Testing a 2-RDM bound against second-order perturbation theory: two C–H σ bonds and two lone pairs of the anion [CH2-]OC(C)C with its C1–H6 and C1–H7 bonds stretched to 1.50 Å

The anion C₄H₉O⁻ (SMILES [CH2-]OC(C)C, with its heavy atoms numbered from the left), with its C1–H6 and C1–H7 bonds stretched from 1.14 to 1.50 Å. We keep 8 electrons in 6 localized RHF/6-31G* orbitals, and freeze the other 34. Filled in the mean field: 1 = p(O), 2 = sp(C1), 3 = σ(C1–H7), 4 = σ(C1–H6). Empty: 5 = σ*(C1–H7), 6 = σ*(C1–H6).

H = Σ h_pq E_pq + ½ Σ (pq|rs)(E_pq E_rs − δ_qr E_ps), where E_pq = a_p†a_q + b_p†b_q, and a and b annihilate up and down electrons. Our bounds are for this finite model, defined by these rounded integrals, with h_pq = h_qp, (pq|rs) = (qp|rs) = (rs|pq) and all others zero. Repulsion integrals under 12 were replaced by their mean field. All energies are in millihartree.
h11 = −2622, h22 = −2852, h33 = −2611, h44 = −2607, h55 = −2430, h66 = −2421, h12 = 3, h13 = 69, h14 = −71, h15 = 15, h16 = −15, h23 = −150, h24 = −152, h25 = −64, h26 = −67, h34 = −88, h35 = −420, h36 = −26, h45 = −50, h46 = −418, h56 = 28
(11|11) = 738, (11|22) = 286, (11|33) = 254, (11|44) = 252, (11|55) = 299, (11|66) = 297, (22|22) = 648, (22|33) = 364, (22|44) = 365, (22|55) = 450, (22|66) = 453, (33|33) = 550, (33|44) = 303, (33|55) = 519, (33|66) = 345, (44|44) = 550, (44|55) = 343, (44|66) = 518, (55|55) = 558, (55|66) = 415, (66|66) = 560
(16|16) = 12, (23|23) = 20, (24|24) = 20, (25|25) = 44, (26|26) = 45, (35|35) = 148, (36|36) = 14, (45|45) = 14, (46|46) = 148, (56|56) = 24
(11|15) = 52, (11|16) = −56, (11|35) = 51, (11|46) = 51, (22|13) = −13, (22|14) = 12, (22|15) = −18, (22|16) = 19, (22|25) = −15, (22|26) = −14, (22|35) = 116, (22|36) = −12, (22|46) = 115, (22|56) = −36, (33|15) = −22, (33|23) = 31, (33|25) = 46, (33|34) = 13, (33|35) = −32, (33|45) = 25, (33|46) = 73, (44|16) = 23, (44|24) = 32, (44|26) = 46, (44|34) = 13, (44|35) = 72, (44|36) = 25, (44|46) = −34, (55|15) = −22, (55|16) = 12, (55|23) = 26, (55|25) = 33, (55|34) = 13, (55|35) = 34, (55|45) = 19, (55|46) = 104, (66|15) = −12, (66|16) = 24, (66|24) = 27, (66|26) = 33, (66|34) = 13, (66|35) = 105, (66|36) = 18, (66|46) = 34
(13|35) = −12, (14|46) = 13, (23|25) = 27, (23|35) = 12, (24|26) = 27, (24|46) = 12, (25|26) = −20, (35|46) = 42, (36|56) = 16, (45|56) = 15

To see why a bound on the energy E of the lowest singlet is loose, we weaken the correlation. Let F = Σ ε_p n_p, where ε is the diagonal of the Fock matrix, and replace H by F + λ(H − F). Does the bound get the energy right to second order in λ, and which conditions make it do so? The variational 2-RDM (two-electron reduced density matrix) lower bound, or bootstrap, is a semidefinite program. Its unknowns are the one- and two-body moments (expectation values), and it minimizes ⟨H⟩ under conditions that the true state meets. The moments that it finds, the minimizer, need not be those of any state. They can be taken real, and averaged over spin rotations. We start with the sum rules ⟨N⟩ = 8, ⟨E_pq N⟩ = 8⟨E_pq⟩ and ⟨S²⟩ = 0, and with ⟨O†O⟩ ≥ 0 for every O that removes two electrons (the P condition), adds two (Q) or moves one (G). At each step we try further conditions, shortlist them by their results, and from that list keep the cheapest that gains at least three quarters as much as the best, as λ → 0 when we aim at weak coupling and otherwise at λ = 1. But if we aim at weak coupling and some get the second order right, we keep the cheapest of those.

For orbital 1, say, α1 = a1†a1, β1 = b1†b1, α1′ = 1 − α1, n1 = E11, m1 = 2 − n1, S1 is its spin, and z1, s1 and d1 project on zero, single and double occupation. A configuration lists the number of electrons in each orbital. The upper bound comes from a trial state, here the lowest singlet eigenvector, at −11735.211. Its main configurations, with their weights rounded down, are 222200 94.7%, 220220 2.1%, 222002 2.1%, 221111 0.23%, 202202 0.15%, 202220 0.14%. Numbers are computed in floating point unless they are called proved. Proved bounds are rounded outwards. Unproved energies and gains can be off by 1 in their last digit, as we round them so that they add up. Working uses the printed numbers, an expectation value given without working uses the unrounded moments, and a 0 may be a small number rounded.

The ε_p = h_pp + Σ_i [2(pp|ii) − (pi|pi)], summed over filled i, are −300, −214, −239, −237, 586 and 586. The mean-field determinant has ⟨H⟩ = −11682.
Second-order perturbation theory lowers the energy by λ² times the sum over excitations of a squared matrix element divided by the rise in F. That is 148²/1646 ≈ 13.31 for 44→66, 148²/1650 ≈ 13.28 for 33→55, 4·42²/1648 ≈ 4.28 for 34→56, 45²/1600 ≈ 1.27 for 22→66, 44²/1600 ≈ 1.21 for 22→55, 2·20²/1600 ≈ 0.50 for 22→56, 14²/1646 ≈ 0.12 for 44→55, 14²/1650 ≈ 0.12 for 33→66 and 0.09 for the rest, which add up to 34.18.

At λ = 1, ½ and ¼, the lowest singlet's energy less the determinant's, divided by λ², is −53.211, −41.171 and −37.273. The gaps that P, Q and G leave, divided by λ², are 1.591, 0.603 and 0.453. Their limit as λ → 0 comes from another semidefinite program, for the first- and second-order changes in the moments, and is 0.390. It isn't zero, so P, Q and G get even the second-order energy wrong.

Step 1. We aim at weak coupling, and look at λ = ¼, with the lowest eigenvector there as the trial state. We show a few of the moments, rounded, in units of 10⁻⁶. We mostly pick ones that differ a lot from the trial state's, or that a test below depends on.
moment | meaning | trial state | minimizer
m4 | holes in σ(C1–H6) | 1410 | 1421
z3 | σ(C1–H7) empty | 618 | 638
z4 | σ(C1–H6) empty | 620 | 639
m2m3 | holes in sp(C1) times holes in σ(C1–H7) | 1 | 104
n5n6 | electrons in σ*(C1–H7) times electrons in σ*(C1–H6) | 195 | 451
S1·S5 | spin correlation of p(O) and σ*(C1–H7) | 0 | −1
E63² | a pair from σ(C1–H7) to σ*(C1–H6) | −4202 | −9598
Against the trial state, the minimizer changes the terms of H that move no electrons by +0.031. Among the others, it saves most on moving a pair from σ(C1–H7) to σ*(C1–H6) (−0.019), then a pair from σ(C1–H6) to σ*(C1–H7) (−0.019), then two electrons from sp(C1) to σ*(C1–H7) and σ*(C1–H6) (−0.013).
With K = n5 + n6 electrons excited, ⟨K(K − 1)⟩/⟨K⟩ would be 1 for double excitations alone. It is 1.00 in the trial state and 1.17 in the minimizer, whose excitations come in larger bunches.

To leading order, a double excitation's probability is the square of its amplitude, the moment that moves two electrons from given filled to given empty spin orbitals. So the sum of those squares, divided by half the number of excited electrons, should be at most 1 to that order. It is 0.998 in the trial state and 1.017 in the minimizer, which gets more amplitude than it pays for in excited electrons.

To find the numbered tests, we scan thousands of simple inequalities at the minimizer, and pick a few that it breaks, favouring short ones with a large estimated gain.

(1) Let T = S1 + S3 + S5, the spin of p(O), σ(C1–H7) and σ*(C1–H7), and X = s5 − s1 − s3. If just 5 is singly occupied, X = 1 and a spin is left over, so T² ≥ ¾. Otherwise X ≤ 0. So T² ≥ ¾X.
⟨T² − ¾X⟩ = ⟨(3/2) s1 + (3/2) s3 + 2 S1·S3 + 2 S1·S5 + 2 S3·S5⟩ = (3/2)(1) + (3/2)(141) + 2(0) + 2(−1) + 2(−117) = −23, which is impossible. The trial state gives 1.4.

(2) An odd number of electrons in σ*(C1–H6) leaves a net spin. With Y = n6 − 1 and T = 2 S4 + S6, Y + 2Tz is odd, so its square is at least 1, and averaging over rotations gives 3Y² + 4T² ≥ 3.
⟨Y²⟩ = ⟨1 − n6 + 2 d6⟩ = 1000000 − 1577 + 2(700) = 999823
⟨T²⟩ = ⟨3 s4 + ¾ s6 + 4 S4·S6⟩ = 3(142) + ¾(176) + 4(−117) = 90
⟨3Y² + 4T² − 3⟩ = 3(999823) + 4(90) − 3000000 = −171, which is impossible. The trial state gives 10.5.

Erdahl's T1 condition is ⟨O†O + OO†⟩ ≥ 0 for any sum O of products of three annihilators. The three-body terms cancel. T2 is like T1, but for products of a creator followed by two annihilators. T2′ extends T2 by letting each of its two squares add its own single annihilators, on any of the same orbitals, to O. Braces limit O to some orbitals. Three sets in braces give the orbitals for each of O's three factors. Doublet or quartet limits O to that spin. We can ask that a few orbitals have a positive reduced density matrix, with only the electron numbers and spins that the other orbitals can complete. Its higher moments are new unknowns, shared with any other condition on those orbitals.
A condition's cost is its number of Lagrange multipliers: one for an equation or inequality, and r(r + 1)/2 for each spin block with r rows, which makes 2034 for P, Q and G.
Several candidates are chosen in advance, with each factor on all the filled or all the empty orbitals. They include two blocks of T2′ that we already expect, together, to get the second order right. To search for good orbitals for another condition, we estimate the gains of many choices at the λ that we look at, solve with up to three of the most promising, and list the best at that λ. Other candidates may just take the orbitals of a numbered test. In all we solve with 17 conditions, and list 13.
condition | cost | gap/λ² at 1 | at ½ | at ¼ | as λ → 0
(2) alone | 1 | 1.591 | 0.597 | 0.440 | 0.372
(1) for every choice of orbitals | 60 | 1.591 | 0.581 | 0.361 | 0.240
density matrices of {2,4,6}, {3,4,5}, {3,5,6} and {4,5,6} | 364 | 1.174 | 0.181 | 0.038 | 0.000
T2′ on {1,2,3,4}†{5,6}{5,6} | 416 | 1.568 | 0.411 | 0.159 | 0.000
density matrix of {3,4,5,6} | 507 | 0.569 | 0.081 | 0.019 | 0.000
T2 on {5,6}†{1,2,3,4}{1,2,3,4} | 606 | 1.591 | 0.603 | 0.453 | 0.390
T2 on {5,6}†{1,2,3,4}{5,6} | 664 | 1.392 | 0.332 | 0.158 | 0.098
T1 on {2,3,4,5,6} | 875 | 0.896 | 0.325 | 0.241 | 0.204
T2′ on {5,6}†{1,2,3,4}{1,2,3,4} | 1068 | 1.571 | 0.434 | 0.176 | 0.007
T2′ on {3,4,6}†{3,5,6}{4,5,6} | 1446 | 1.220 | 0.245 | 0.071 | 0.000
T2′ on {1,2,3,4}†{5,6}{5,6} plus T2′ on {5,6}†{1,2,3,4}{1,2,3,4} | 1484 | 1.549 | 0.408 | 0.158 | 0.000
doublet T1 | 2485 | 0.749 | 0.232 | 0.150 | 0.120
T2 on {1,2,3,4}†{1,2,3,4}{5,6} | 2608 | 1.407 | 0.298 | 0.103 | 0.017
The cheapest that gets the second order right, to these digits, is the density matrices of {2,4,6}, {3,4,5}, {3,5,6} and {4,5,6}. We keep the density matrices of {2,4,6}, {3,4,5}, {3,5,6} and {4,5,6}.

Step 2. We aim at full strength, and look at λ = 1. The unit is now 10⁻⁴.
moment | meaning | trial state | minimizer
d6 | σ*(C1–H6) doubly occupied | 244 | 255
m2m3 | holes in sp(C1) times holes in σ(C1–H7) | 10 | 42
n5n6 | electrons in σ*(C1–H7) times electrons in σ*(C1–H6) | 60 | 106
E63E54 | electrons from σ(C1–H7) to σ*(C1–H6) and from σ(C1–H6) to σ*(C1–H7) | 503 | 667
E64E35 | electrons from σ(C1–H6) to σ*(C1–H6) and from σ*(C1–H7) to σ(C1–H7) | 289 | 326
Against the trial state, the minimizer changes the terms of H that move no electrons by +2.87. Among the others, it saves most on moving two electrons from σ(C1–H7) and σ(C1–H6) to σ*(C1–H7) and σ*(C1–H6) (−0.98), then a pair from σ(C1–H6) to σ*(C1–H6) (−0.45), then a pair from σ(C1–H7) to σ*(C1–H7) (−0.44).

(3) This tests the amplitude for moving two electrons from σ(C1–H6) and σ*(C1–H7) to σ(C1–H7) and σ*(C1–H6) with the T2 operators u = b6†a5a6, v = b6†a3a6 and w = b4†a3a6, writing (u,v) for ⟨u†v + vu†⟩.
(u,u) = ⟨α5α6β6′ + α5′α6′β6⟩ = ⟨½ n6 − d6 + ⅔ S5·S6⟩ = ½(560) − 255 + ⅔(−13) ≈ 16.3
(v,v) = ⟨α3α6β6′ + α3′α6′β6⟩ = ⟨½ n6 − d6 + ⅔ S3·S6⟩ = ½(560) − 255 + ⅔(−3) = 23
(w,w) = ⟨α3β4′α6 + α3′β4α6′⟩ = ⟨½ m3 − ¼ m3m4 − ¼ m3n6 + ¼ m4n6 + ⅓ S3·S4 + ⅓ S3·S6 + ⅓ S4·S6⟩ = ½(495) − ¼(40) − ¼(82) + ¼(948) + ⅓(1) + ⅓(−3) + ⅓(−21) ≈ 446
(u,v) = ⟨a5†a3α6 − a5†a3β6⟩ = ⟨−⅙ E53n6 − ⅓ E63E56⟩ = −⅙(−47) − ⅓(6) ≈ 5.8
(u,w) = ⟨−a3†b6†b4a5⟩ = ⟨−⅙ E34E65 − ⅓ E64E35⟩ = −⅙(−117) − ⅓(326) ≈ −89
(v,w) = ⟨b6†b4α3′ − b6†b4α6⟩ = ⟨−½ E64n6 + ⅓ E64m3 − ⅙ E63E34⟩ = −½(−41) + ⅓(−35) − ⅙(−8) ≈ 10.2
For O = 5u − 2v + w, (O,O) = 25(16.3) + 4(23) + 446 − 20(5.8) + 10(−89) − 4(10.2) ≈ −101, which is impossible. The trial state gives 73.

We solve with 6 conditions, and list 5.
condition | cost | gap/λ² at 1 | at ½ | at ¼ | as λ → 0
density matrix of {3,4,5,6} | 507 | 0.540 | 0.076 | 0.017 | 0.000
T1 on {1,2,3,4}{1,2,3,4}{5,6} | 606 | 1.161 | 0.181 | 0.038 | 0.000
T2 on {5,6}†{1,2,3,4}{5,6} | 664 | 1.154 | 0.177 | 0.038 | 0.000
T2′ on {5,6}†{1,2,3,4}{1,2,3,4} | 1068 | 1.171 | 0.177 | 0.037 | 0.000
doublet T1 | 2485 | 0.733 | 0.114 | 0.027 | 0.000
We keep the density matrix of {3,4,5,6}.

Step 3. We aim at full strength, and look at λ = 1.
moment | meaning | trial state | minimizer
m2 | holes in sp(C1) | 98 | 109
n6 | electrons in σ*(C1–H6) | 527 | 545
n5n6 | electrons in σ*(C1–H7) times electrons in σ*(C1–H6) | 60 | 88
E53² | a pair from σ(C1–H7) to σ*(C1–H7) | −2903 | −2916
E63E54 | electrons from σ(C1–H7) to σ*(C1–H6) and from σ(C1–H6) to σ*(C1–H7) | 503 | 560
Against the trial state, the minimizer changes the terms of H that move no electrons by +1.60. Among the others, it saves most on moving two electrons from σ(C1–H7) and σ(C1–H6) to σ*(C1–H7) and σ*(C1–H6) (−0.22), then a pair from σ(C1–H7) to σ*(C1–H7) (−0.20), then a pair from σ(C1–H6) to σ*(C1–H6) (−0.19).

condition | cost | gap/λ² at 1 | at ½ | at ¼ | as λ → 0
T1 on {1,2,3,4}{1,2,3,4}{5,6} | 606 | 0.540 | 0.076 | 0.017 | 0.000
T2′ on {5,6}†{1,2,3,4}{1,2,3,4} | 1068 | 0.540 | 0.076 | 0.017 | 0.000
T2 on {1,2,3,4}†{1,2,3,4}{5,6} | 2608 | 0.490 | 0.073 | 0.016 | 0.000
all of T1 | 2695 | 0.341 | 0.054 | 0.012 | 0.000
quartet T2 on {1,2,4,5,6}†{1,3,4,5,6}{2,3,4,5,6} | 2850 | 0.270 | 0.025 | 0.005 | 0.000
We keep quartet T2 on {1,2,4,5,6}†{1,3,4,5,6}{2,3,4,5,6}.

Step 4. We aim at full strength, and look at λ = 1.
moment | meaning | trial state | minimizer
n6 | electrons in σ*(C1–H6) | 527 | 537
n5n6 | electrons in σ*(C1–H7) times electrons in σ*(C1–H6) | 60 | 74
S5·S6 | spin correlation of σ*(C1–H7) and σ*(C1–H6) | −7 | −10
E53² | a pair from σ(C1–H7) to σ*(C1–H7) | −2903 | −2912
E53E64 | electrons from σ(C1–H7) to σ*(C1–H7) and from σ(C1–H6) to σ*(C1–H6) | −953 | −975
Against the trial state, the minimizer changes the terms of H that move no electrons by +0.875. Among the others, it saves most on moving two electrons from σ(C1–H7) and σ(C1–H6) to σ*(C1–H7) and σ*(C1–H6) (−0.189), then a pair from σ(C1–H7) to σ*(C1–H7) (−0.138), then an electron from σ(C1–H7) to σ*(C1–H7) (−0.120).

We solve with 7 conditions, and list 6.
condition | cost | gap/λ² at 1 | at ½ | at ¼ | as λ → 0
T2′ on {1,2,3,4}†{5,6}{5,6} | 416 | 0.266 | 0.025 | 0.005 | 0.000
density matrix of {2,3,4,5} | 507 | 0.191 | 0.018 | 0.003 | 0.000
T2 on {5,6}†{1,2,3,4}{5,6} | 664 | 0.270 | 0.025 | 0.005 | 0.000
density matrices of {1,4,5,6} and {2,3,4,5} | 1014 | 0.154 | 0.013 | 0.002 | 0.000
T2′ on {5,6}†{1,2,3,4}{1,2,3,4} | 1068 | 0.270 | 0.025 | 0.005 | 0.000
quartet T2 on {1,2,3,5,6}†{1,3,4,5,6}{2,3,4,5,6} | 2850 | 0.229 | 0.022 | 0.004 | 0.000
We keep the density matrices of {1,4,5,6} and {2,3,4,5}.

At λ = 1 the gap is now 0.154, and the error in the second-order energy has gone from 0.390 to 0.000. Leaving out each addition in turn would lose 0.000, 0.239, 0.079 and 0.116 at λ = 1. For comparison, P, Q and G would leave 0.749 with all of T1 at a cost of 2695, or 0.064 with all of T2′ at a cost of 30201.

For the conditions that we kept, the Lagrange multipliers write H as a constant plus terms with nonnegative expectation values (a sum-of-squares certificate, too long to print). Rounding them and the trial state, checking in exact arithmetic and rounding the result outwards proves −11735.365 ≤ E ≤ −11735.210.
Evaluating the certificate in the trial state shows where the remaining gap is, rounded so as to add up: 0.011 in P, 0.024 in Q, 0.024 in G, 0.002 in the density matrices of {2,4,6}, {3,4,5}, {3,5,6} and {4,5,6}, 0.027 in the density matrix of {3,4,5,6}, 0.026 in quartet T2 on {1,2,4,5,6}†{1,3,4,5,6}{2,3,4,5,6} and 0.040 in the density matrices of {1,4,5,6} and {2,3,4,5}.